Bounds on ground-state properties from bounds on energies

Example 1: dibromomethane, in the valence orbitals of 6-31G

Dibromomethane (CH₂Br₂, SMILES BrCBr, with its heavy atoms numbered from the left). Its nuclei are fixed at these points, in Å:
Br1 1.611 0 −0.126
C 0 0 0.954
Br3 −1.611 0 −0.126
H4 0 −0.901 1.563
H5 0 0.901 1.563
We keep 20 electrons in 14 localized RHF/6-31G valence orbitals, freeze 58 core electrons and leave out everything beyond the span of the intrinsic atomic orbitals (built on a minimal ANO-RCC basis). Filled in Hartree–Fock: 1 = s(Br1), 2 = p(Br1), 3 = py(Br1), 4 = σ(Br1–C), 5 = σ(C–Br3), 6 = σ(C–H4), 7 = σ(C–H5), 8 = s(Br3), 9 = p(Br3), 10 = py(Br3). Empty: 11 = σ*(Br1–C), 12 = σ*(C–Br3), 13 = σ*(C–H4), 14 = σ*(C–H5).

H is the Hamiltonian in these orbitals, defined by its integrals rounded to doubles, and E₀ is its lowest singlet energy, in this finite basis and not the continuum. Energies are in millihartree, measured from the Hartree–Fock energy, rounded to −5183.09491 hartree. Hartree–Fock means the solution that our iterations reach, which need not be the lowest. Bounds are proved, rounding errors included, and other numbers are only computed. The bounds are rounded outwards, and the windows between them come from the printed numbers. A solve can stop short of its optimum, usually by under 0.1 millihartree, so two solves of the same program can differ slightly.

A lower bound L comes from a semidefinite program that writes H − L as a sum of squares, plus terms that vanish at this electron number and spin. The P, Q and G conditions supply the squares O†O in which O is a sum of terms a_p a_q (P), of terms a†_p a†_q (Q), or of terms a†_p a_q and a constant (G). The T2′ condition supplies (C + u)†(C + u) + (C + v)(C + v)†, whose three-body parts cancel. Here C is a sum of cubic terms a†_p a_q a_r, and u and v are sums of single annihilators. We use the doublet part of T2′, in which C has spin ½ and is a sum of terms E_pq a_r, where E_pq = a†_p↑ a_q↑ + a†_p↓ a_q↓. The dual program minimizes the energy over one- and two-electron density matrices that give the vanishing terms a zero mean and no allowed square a negative one. No real state need have these relaxed density matrices.

An upper bound comes from a trial state, for which we try two or more choices of orbitals and starting point, suggested by a rough solve with T2′, and keep the most promising. Apart from the bound, we compute the state's second-order perturbation correction, from a random sample of its terms if there are too many to sum. After the rough solve, each solve starts near the trial state's density matrices or from an earlier solution, so a relaxed value that hardly affects the lower bound can stay too close to the trial state's.

A selected-CI trial state of about 20,000 determinants in natural orbitals gives E₀ ≤ −93.93, and second-order perturbation theory would lower its energy by 0.01. P, Q and G give E₀ ≥ −114.57, so the window between the bounds is 20.64 wide. Adding T2′ gives E₀ ≥ −94.35, a window of 0.42.

To bound the mean of an observable A, let E(λ) be the lowest singlet energy of H + λ(A − m), where m is the trial state's mean, rounded. Every lowest singlet of H has E(λ) ≤ E₀ + λ(⟨A⟩ − m), and E₀ ≤ U = −93.93. So a lower bound L on E(λ) gives ⟨A⟩ ≥ m − (U − L)/λ if λ > 0, and ⟨A⟩ ≤ m + (U − L)/|λ| if λ < 0.

If the window is W at λ = 0 and L falls by χλ²/2, the best |λ| is √(2W/χ), which bounds ⟨A⟩ to within √(2Wχ). We estimate χ as 2σ²/Δ, where σ² is the squared norm of (A − m)ψ and Δ is its mean excitation energy, both within the determinants of the trial state ψ. Each solve also gives the relaxed mean of A, and so that of H itself, which is L − λ(relaxed mean of A − m). At the best λ this equals U. So we raise |λ| if it lies below U, and lower |λ| if it lies above. For each sign we stop when it is near U, when the relaxed mean of A is nearly at the end of its range, or after four tries.

Observable 1 is the kinetic energy of the electrons that aren't frozen, in hartree. Its mean is 46.882 in Hartree–Fock and m = 47.017 in the trial state. The relaxed density matrices give 47.066 with P, Q and G, and 47.019 with T2′. Here σ² = 6.5 and Δ = 920, so χ ≈ 0.014.

With P, Q and G, W ≈ 21, so we start at |λ| = 55 and expect ±0.77.
λ | relaxed mean of A | E(λ) ≥ | ⟨A⟩ | relaxed mean of H − U
55 | 46.262 | −134.54 | ≥ m − 40.61/55 ≥ 46.278 | 1
−55 | 48.001 | −142.37 | ≤ m + 48.44/55 ≤ 47.898 | 6
−49 | 47.893 | −136.78 | ≤ m + 42.85/49 ≤ 47.892 | 0
So 46.278 ≤ ⟨A⟩ ≤ 47.892.

With T2′, W ≈ 0.42, so we start at |λ| = 7.7 and expect ±0.11.
λ | relaxed mean of A | E(λ) ≥ | ⟨A⟩ | relaxed mean of H − U
7.7 | 46.899 | −94.80 | ≥ m − 0.87/7.7 ≥ 46.904 | 0.04
−7.7 | 47.141 | −94.83 | ≤ m + 0.90/7.7 ≤ 47.134 | 0.05
So 46.904 ≤ ⟨A⟩ ≤ 47.134.

Observable 2 is the number of electrons in the orbitals that Hartree–Fock leaves empty. Its mean is 0.000 in Hartree–Fock and m = 0.135 in the trial state. The relaxed density matrices give 0.167 with P, Q and G, and 0.137 with T2′. Here σ² = 0.27 and Δ = 1400, so χ ≈ 3.9×10⁻⁴.

With P, Q and G, W ≈ 21, so we start at |λ| = 330 and expect ±0.13.
λ | relaxed mean of A | E(λ) ≥ | ⟨A⟩ | relaxed mean of H − U
330 | 0.073 | −123.01 | ≥ m − 29.08/330 ≥ 0.046 | −9
450 | 0.059 | −131.34 | ≥ m − 37.41/450 ≥ 0.051 | −3
−330 | 2.643 | −328.40 | ≤ m + 234.47/330 ≤ 0.846 | 593
−52 | 0.201 | −117.06 | ≤ m + 23.13/52 ≤ 0.580 | −20
−130 | 0.285 | −125.12 | ≤ m + 31.19/130 ≤ 0.375 | −12
−160 | 0.336 | −130.34 | ≤ m + 36.41/160 ≤ 0.363 | −4
So 0.051 ≤ ⟨A⟩ ≤ 0.363.

With T2′, W ≈ 0.42, so we start at |λ| = 46 and expect ±0.018.
λ | relaxed mean of A | E(λ) ≥ | ⟨A⟩ | relaxed mean of H − U
46 | 0.1187 | −94.69 | ≥ m − 0.76/46 ≥ 0.118 | −0.01
−46 | 0.1616 | −94.99 | ≤ m + 1.06/46 ≤ 0.159 | 0.16
−38 | 0.157 | −94.79 | ≤ m + 0.86/38 ≤ 0.158 | −0.02
So 0.118 ≤ ⟨A⟩ ≤ 0.158.

Observable 3 is the net charge of C, from intrinsic atomic orbitals (built on a minimal ANO-RCC basis), with any outer orbital counted on its own atom. Its mean is −0.296 in Hartree–Fock and m = −0.301 in the trial state. The relaxed density matrices give −0.299 with P, Q and G, and −0.300 with T2′. Here σ² = 1.3 and Δ = 1000, so χ ≈ 0.0026.

With P, Q and G, W ≈ 21, so we start at |λ| = 130 and expect ±0.33.
λ | relaxed mean of A | E(λ) ≥ | ⟨A⟩ | relaxed mean of H − U
130 | −0.623 | −135.44 | ≥ m − 41.51/130 ≥ −0.621 | 0
−130 | 0.031 | −136.26 | ≤ m + 42.33/130 ≤ 0.025 | 1
So −0.621 ≤ ⟨A⟩ ≤ 0.025.

With T2′, W ≈ 0.42, so we start at |λ| = 18 and expect ±0.047.
λ | relaxed mean of A | E(λ) ≥ | ⟨A⟩ | relaxed mean of H − U
18 | −0.347 | −94.75 | ≥ m − 0.82/18 ≥ −0.347 | 0.01
−18 | −0.254 | −94.77 | ≤ m + 0.84/18 ≤ −0.254 | 0.01
So −0.347 ≤ ⟨A⟩ ≤ −0.254.

Observable 4 is the ionic weight, the sum of n↑n↓ over the orbitals (σ(C–Br3) ± σ*(C–Br3))/√2, which lie mostly at the bond's two ends. Its mean is 0.500 in Hartree–Fock and m = 0.395 in the trial state. The relaxed density matrices give 0.385 with P, Q and G, and 0.395 with T2′. Here σ² = 0.24 and Δ = 1200, so χ ≈ 4.0×10⁻⁴.

With P, Q and G, W ≈ 21, so we start at |λ| = 320 and expect ±0.13.
λ | relaxed mean of A | E(λ) ≥ | ⟨A⟩ | relaxed mean of H − U
320 | 0.266 | −137.71 | ≥ m − 43.78/320 ≥ 0.258 | −2
−320 | 0.605 | −143.44 | ≤ m + 49.51/320 ≤ 0.550 | 18
−230 | 0.537 | −127.50 | ≤ m + 33.57/230 ≤ 0.541 | −1
So 0.258 ≤ ⟨A⟩ ≤ 0.541.

With T2′, W ≈ 0.42, so we start at |λ| = 46 and expect ±0.018.
λ | relaxed mean of A | E(λ) ≥ | ⟨A⟩ | relaxed mean of H − U
46 | 0.3746 | −94.83 | ≥ m − 0.90/46 ≥ 0.375 | 0.04
−46 | 0.4155 | −94.81 | ≤ m + 0.88/46 ≤ 0.415 | 0.06
So 0.375 ≤ ⟨A⟩ ≤ 0.415.

Observable 5 is the product S·S′ of the spins in the orbitals (σ(C–H5) ± σ*(C–H5))/√2, which lie mostly at the bond's two ends. Its mean is −0.375 in Hartree–Fock and m = −0.438 in the trial state. The relaxed density matrices give −0.455 with P, Q and G, and −0.438 with T2′. Here σ² = 0.13 and Δ = 1800, so χ ≈ 1.4×10⁻⁴.

With P, Q and G, W ≈ 21, so we start at |λ| = 550 and expect ±0.077.
λ | relaxed mean of A | E(λ) ≥ | ⟨A⟩ | relaxed mean of H − U
550 | −0.525 | −143.11 | ≥ m − 49.18/550 ≥ −0.528 | −1
−550 | −0.327 | −138.51 | ≤ m + 44.58/550 ≤ −0.356 | 16
−400 | −0.360 | −124.18 | ≤ m + 30.25/400 ≤ −0.362 | 1
So −0.528 ≤ ⟨A⟩ ≤ −0.362.

With T2′, W ≈ 0.42, so we start at |λ| = 77 and expect ±0.011.
λ | relaxed mean of A | E(λ) ≥ | ⟨A⟩ | relaxed mean of H − U
77 | −0.4502 | −94.83 | ≥ m − 0.90/77 ≥ −0.450 | 0.04
−77 | −0.4258 | −94.81 | ≤ m + 0.88/77 ≤ −0.426 | 0.06
So −0.450 ≤ ⟨A⟩ ≤ −0.426.

Observable 6 is the occupation of s(Br1). Its mean is 2.000 in Hartree–Fock and m = 1.995 in the trial state. The relaxed density matrices give 1.995 with P, Q and G, and 1.995 with T2′. Here σ² = 0.0061 and Δ = 1500, so χ ≈ 8.1×10⁻⁶.

With P, Q and G, W ≈ 21, so we start at |λ| = 2300 and expect ±0.018.
λ | relaxed mean of A | E(λ) ≥ | ⟨A⟩ | relaxed mean of H − U
2300 | 0.0222 | −2938.62 | ≥ m − 2844.69/2300 ≥ 0.758 | 1693
230 | 1.990 | −115.04 | ≥ m − 21.11/230 ≥ 1.903 | −20
640 | 1.736 | −132.93 | ≥ m − 39.00/640 ≥ 1.934 | 127
450 | 1.973 | −117.48 | ≥ m − 23.55/450 ≥ 1.942 | −14
−2300 | 1.9995 | −122.39 | ≤ m + 28.46/2300 ≤ 2.008 | −18
So 1.942 ≤ ⟨A⟩ ≤ 2.008. The upper end is no news, as A ≤ 2 in any state.

With T2′, W ≈ 0.42, so we start at |λ| = 320 and expect ±0.0026.
λ | relaxed mean of A | E(λ) ≥ | ⟨A⟩ | relaxed mean of H − U
320 | 1.9878 | −95.13 | ≥ m − 1.20/320 ≥ 1.991 | 1.10
160 | 1.9930 | −94.46 | ≥ m − 0.53/160 ≥ 1.991 | −0.21
200 | 1.9921 | −94.56 | ≥ m − 0.63/200 ≥ 1.991 | −0.05
−320 | 1.9974 | −94.84 | ≤ m + 0.91/320 ≤ 1.998 | −0.14
−400 | 1.9977 | −95.04 | ≤ m + 1.11/400 ≤ 1.998 | −0.03
So 1.991 ≤ ⟨A⟩ ≤ 1.998.

Example 2: oxirane with its C2–H7 bond stretched to 2.20 Å, in the valence orbitals of 6-31G

The definitions and methods carry over from above, with every symbol now referring to this example.

Oxirane (C₂H₄O, SMILES C1CO1, with its heavy atoms numbered from the left), with its C2–H7 bond stretched from 1.08 to 2.20 Å. Its nuclei are fixed at these points, in Å:
C1 0.027 0.364 0.747
C2 0.067 0.332 −0.714
O 0.019 −0.839 0.042
H4 −0.899 0.623 1.249
H5 0.933 0.581 1.301
H6 1.003 0.525 −1.226
H7 −1.75 0.811 −1.857
We keep 18 electrons in 16 localized RHF/6-31G valence orbitals, freeze 6 core electrons and leave out everything beyond the span of the intrinsic atomic orbitals (built on a minimal ANO-RCC basis). Filled in Hartree–Fock: 1 = σ(C1–C2), 2 = σ(C1–O), 3 = σ(C1–H4), 4 = σ(C1–H5), 5 = σ(C2–O), 6 = σ(C2–H6), 7 = σ(C2–H7), 8 = sp(O), 9 = p(O). Empty: 10 = σ*(C1–C2), 11 = σ*(C1–O), 12 = σ*(C1–H4), 13 = σ*(C1–H5), 14 = σ*(C2–O), 15 = σ*(C2–H6), 16 = σ*(C2–H7).

Energies are in millihartree, measured from the Hartree–Fock energy, rounded to −152.58879 hartree.

A selected-CI trial state of about 500,000 determinants in localized orbitals gives E₀ ≤ −239.00, and second-order perturbation theory would lower its energy by 0.32. P, Q and G give E₀ ≥ −306.84, so the window between the bounds is 67.84 wide. Adding T2′ gives E₀ ≥ −241.59, a window of 2.59.

Every lowest singlet of H has E(λ) ≤ E₀ + λ(⟨A⟩ − m), and E₀ ≤ U = −239.00.

Observable 1 is the occupation of σ*(C1–C2). Its mean is 0.000 in Hartree–Fock and m = 0.038 in the trial state. The relaxed density matrices give 0.053 with P, Q and G, and 0.040 with T2′. Here σ² = 0.057 and Δ = 1600, so χ ≈ 7.1×10⁻⁵.

With P, Q and G, W ≈ 68, so we start at |λ| = 1400 and expect ±0.098.
λ | relaxed mean of A | E(λ) ≥ | ⟨A⟩ | relaxed mean of H − U
1400 | 0.013 | −324.71 | ≥ m − 85.71/1400 ≥ −0.024 | −51
3000 | 0.005 | −372.27 | ≥ m − 133.27/3000 ≥ −0.007 | −34
4500 | 0.003 | −423.34 | ≥ m − 184.34/4500 ≥ −0.003 | −27
5900 | 0.002 | −473.23 | ≥ m − 234.23/5900 ≥ −0.002 | −22
−1400 | 1.961 | −1951.27 | ≤ m + 1712.27/1400 ≤ 1.262 | 980
−310 | 0.156 | −322.10 | ≤ m + 83.10/310 ≤ 0.307 | −47
−480 | 0.645 | −370.84 | ≤ m + 131.84/480 ≤ 0.313 | 160
−380 | 0.249 | −333.27 | ≤ m + 94.27/380 ≤ 0.287 | −14
So −0.002 ≤ ⟨A⟩ ≤ 0.287. The lower end is no news, as A ≥ 0 in any state.

With T2′, W ≈ 2.6, so we start at |λ| = 270 and expect ±0.019.
λ | relaxed mean of A | E(λ) ≥ | ⟨A⟩ | relaxed mean of H − U
270 | 0.0247 | −243.36 | ≥ m − 4.36/270 ≥ 0.021 | −0.8
330 | 0.0226 | −244.23 | ≥ m − 5.23/330 ≥ 0.022 | −0.1
−270 | 0.0902 | −247.34 | ≤ m + 8.34/270 ≤ 0.069 | 5.8
−140 | 0.057 | −242.99 | ≤ m + 3.99/140 ≤ 0.067 | −1.3
−180 | 0.065 | −243.90 | ≤ m + 4.90/180 ≤ 0.066 | 0.0
So 0.022 ≤ ⟨A⟩ ≤ 0.066.

Observable 2 is the ionic weight, the sum of n↑n↓ over the orbitals (σ(C2–H7) ± σ*(C2–H7))/√2, which lie mostly at the bond's two ends. Its mean is 0.500 in Hartree–Fock and m = 0.207 in the trial state. The relaxed density matrices give 0.216 with P, Q and G, and 0.207 with T2′. Here σ² = 0.17 and Δ = 590, so χ ≈ 5.8×10⁻⁴.

With P, Q and G, W ≈ 68, so we start at |λ| = 480 and expect ±0.28.
λ | relaxed mean of A | E(λ) ≥ | ⟨A⟩ | relaxed mean of H − U
480 | 0.055 | −352.86 | ≥ m − 113.86/480 ≥ −0.031 | −41
800 | 0.030 | −405.96 | ≥ m − 166.96/800 ≥ −0.002 | −25
1000 | 0.021 | −442.24 | ≥ m − 203.24/1000 ≥ 0.003 | −17
1200 | 0.016 | −479.90 | ≥ m − 240.90/1200 ≥ 0.006 | −12
−480 | 1.139 | −506.89 | ≤ m + 267.89/480 ≤ 0.766 | 179
−240 | 0.602 | −347.23 | ≤ m + 108.23/240 ≤ 0.658 | −13
So 0.006 ≤ ⟨A⟩ ≤ 0.658.

With T2′, W ≈ 2.6, so we start at |λ| = 95 and expect ±0.055.
λ | relaxed mean of A | E(λ) ≥ | ⟨A⟩ | relaxed mean of H − U
95 | 0.154 | −244.23 | ≥ m − 5.23/95 ≥ 0.151 | −0.2
−95 | 0.287 | −245.13 | ≤ m + 6.13/95 ≤ 0.272 | 1.5
−75 | 0.267 | −243.73 | ≤ m + 4.73/75 ≤ 0.271 | −0.2
So 0.151 ≤ ⟨A⟩ ≤ 0.271.

Observable 3 is the net charge of H7, from intrinsic atomic orbitals (built on a minimal ANO-RCC basis), with any outer orbital counted on its own atom. Its mean is −0.084 in Hartree–Fock and m = −0.048 in the trial state. The relaxed density matrices give −0.056 with P, Q and G, and −0.049 with T2′. Here σ² = 0.17 and Δ = 380, so χ ≈ 8.9×10⁻⁴.

With P, Q and G, W ≈ 68, so we start at |λ| = 390 and expect ±0.35.
λ | relaxed mean of A | E(λ) ≥ | ⟨A⟩ | relaxed mean of H − U
390 | −0.723 | −425.08 | ≥ m − 186.08/390 ≥ −0.526 | 77
260 | −0.461 | −353.30 | ≥ m − 114.30/260 ≥ −0.488 | −7
−390 | 0.514 | −393.99 | ≤ m + 154.99/390 ≤ 0.350 | 64
−270 | 0.262 | −341.93 | ≤ m + 102.93/270 ≤ 0.334 | −19
−310 | 0.341 | −355.88 | ≤ m + 116.88/310 ≤ 0.330 | 4
So −0.488 ≤ ⟨A⟩ ≤ 0.330.

With T2′, W ≈ 2.6, so we start at |λ| = 76 and expect ±0.068.
λ | relaxed mean of A | E(λ) ≥ | ⟨A⟩ | relaxed mean of H − U
76 | −0.132 | −244.69 | ≥ m − 5.69/76 ≥ −0.123 | 0.7
67 | −0.122 | −243.97 | ≥ m − 4.97/67 ≥ −0.123 | 0.0
−76 | 0.022 | −244.24 | ≤ m + 5.24/76 ≤ 0.021 | 0.1
So −0.123 ≤ ⟨A⟩ ≤ 0.021.

Observable 4 is the probability n↑n↓ that σ(C2–H7) holds two electrons. Its mean is 1.000 in Hartree–Fock and m = 0.869 in the trial state. The relaxed density matrices give 0.865 with P, Q and G, and 0.867 with T2′. Here σ² = 0.11 and Δ = 560, so χ ≈ 3.9×10⁻⁴.

With P, Q and G, W ≈ 68, so we start at |λ| = 590 and expect ±0.23.
λ | relaxed mean of A | E(λ) ≥ | ⟨A⟩ | relaxed mean of H − U
590 | 0.022 | −614.81 | ≥ m − 375.81/590 ≥ 0.232 | 124
330 | 0.167 | −405.02 | ≥ m − 166.02/330 ≥ 0.365 | 66
230 | 0.392 | −345.36 | ≥ m − 106.36/230 ≥ 0.406 | 3
−590 | 0.968 | −345.51 | ≤ m + 106.51/590 ≤ 1.050 | −48
−1200 | 0.985 | −412.11 | ≤ m + 173.11/1200 ≤ 1.014 | −34
−1800 | 0.991 | −483.53 | ≤ m + 244.53/1800 ≤ 1.005 | −25
−2300 | 0.993 | −544.98 | ≤ m + 305.98/2300 ≤ 1.003 | −21
So 0.406 ≤ ⟨A⟩ ≤ 1.003. The upper end is no news, as A ≤ 1 in any state.

With T2′, W ≈ 2.6, so we start at |λ| = 120 and expect ±0.045.
λ | relaxed mean of A | E(λ) ≥ | ⟨A⟩ | relaxed mean of H − U
120 | 0.782 | −246.33 | ≥ m − 7.33/120 ≥ 0.807 | 3.1
78 | 0.819 | −243.49 | ≥ m − 4.49/78 ≥ 0.811 | −0.6
87 | 0.813 | −243.97 | ≥ m − 4.97/87 ≥ 0.811 | −0.1
−120 | 0.911 | −244.26 | ≤ m + 5.26/120 ≤ 0.913 | −0.2
So 0.811 ≤ ⟨A⟩ ≤ 0.913.

Observable 5 is the bond order, half the occupation of σ(C2–O) minus half that of σ*(C2–O). Its mean is 1.000 in Hartree–Fock and m = 0.962 in the trial state. The relaxed density matrices give 0.949 with P, Q and G, and 0.960 with T2′. Here σ² = 0.053 and Δ = 1800, so χ ≈ 5.9×10⁻⁵.

With P, Q and G, W ≈ 68, so we start at |λ| = 1500 and expect ±0.090.
λ | relaxed mean of A | E(λ) ≥ | ⟨A⟩ | relaxed mean of H − U
1500 | −0.817 | −1646.49 | ≥ m − 1407.49/1500 ≥ 0.023 | 1261
290 | 0.908 | −315.37 | ≥ m − 76.37/290 ≥ 0.698 | −61
590 | 0.674 | −354.96 | ≥ m − 115.96/590 ≥ 0.765 | 54
510 | 0.792 | −337.12 | ≥ m − 98.12/510 ≥ 0.769 | −11
−1500 | 0.988 | −327.17 | ≤ m + 88.17/1500 ≤ 1.021 | −49
−3100 | 0.994 | −374.59 | ≤ m + 135.59/3100 ≤ 1.006 | −36
−4600 | 0.997 | −425.05 | ≤ m + 186.05/4600 ≤ 1.003 | −25
−6100 | 0.998 | −477.93 | ≤ m + 238.93/6100 ≤ 1.002 | −19
So 0.769 ≤ ⟨A⟩ ≤ 1.002. The upper end is no news, as A ≤ 1 in any state.

With T2′, W ≈ 2.6, so we start at |λ| = 300 and expect ±0.018.
λ | relaxed mean of A | E(λ) ≥ | ⟨A⟩ | relaxed mean of H − U
300 | 0.9213 | −246.79 | ≥ m − 7.79/300 ≥ 0.936 | 4.4
170 | 0.944 | −243.13 | ≥ m − 4.13/170 ≥ 0.937 | −1.1
210 | 0.938 | −243.96 | ≥ m − 4.96/210 ≥ 0.938 | 0.1
−300 | 0.9745 | −243.47 | ≤ m + 4.47/300 ≤ 0.977 | −0.7
−360 | 0.9764 | −244.28 | ≤ m + 5.28/360 ≤ 0.977 | −0.1
So 0.938 ≤ ⟨A⟩ ≤ 0.977.

Observable 6 is the product S·S′ of the spins in the orbitals (σ(C1–C2) ± σ*(C1–C2))/√2, which lie mostly at the bond's two ends. Its mean is −0.375 in Hartree–Fock and m = −0.433 in the trial state. The relaxed density matrices give −0.446 with P, Q and G, and −0.433 with T2′. Here σ² = 0.14 and Δ = 1700, so χ ≈ 1.6×10⁻⁴.

With P, Q and G, W ≈ 68, so we start at |λ| = 920 and expect ±0.15.
λ | relaxed mean of A | E(λ) ≥ | ⟨A⟩ | relaxed mean of H − U
920 | −0.579 | −388.01 | ≥ m − 149.01/920 ≥ −0.595 | −15
1100 | −0.597 | −415.95 | ≥ m − 176.95/1100 ≥ −0.594 | 3
−920 | 0.021 | −444.91 | ≤ m + 205.91/920 ≤ −0.209 | 212
−420 | −0.325 | −327.41 | ≤ m + 88.41/420 ≤ −0.222 | −43
−580 | −0.280 | −348.14 | ≤ m + 109.14/580 ≤ −0.244 | −20
−640 | −0.254 | −358.15 | ≤ m + 119.15/640 ≤ −0.246 | −5
So −0.594 ≤ ⟨A⟩ ≤ −0.246.

With T2′, W ≈ 2.6, so we start at |λ| = 180 and expect ±0.029.
λ | relaxed mean of A | E(λ) ≥ | ⟨A⟩ | relaxed mean of H − U
180 | −0.465 | −244.45 | ≥ m − 5.45/180 ≥ −0.464 | 0.3
−180 | −0.398 | −244.71 | ≤ m + 5.71/180 ≤ −0.401 | 0.6
So −0.464 ≤ ⟨A⟩ ≤ −0.401.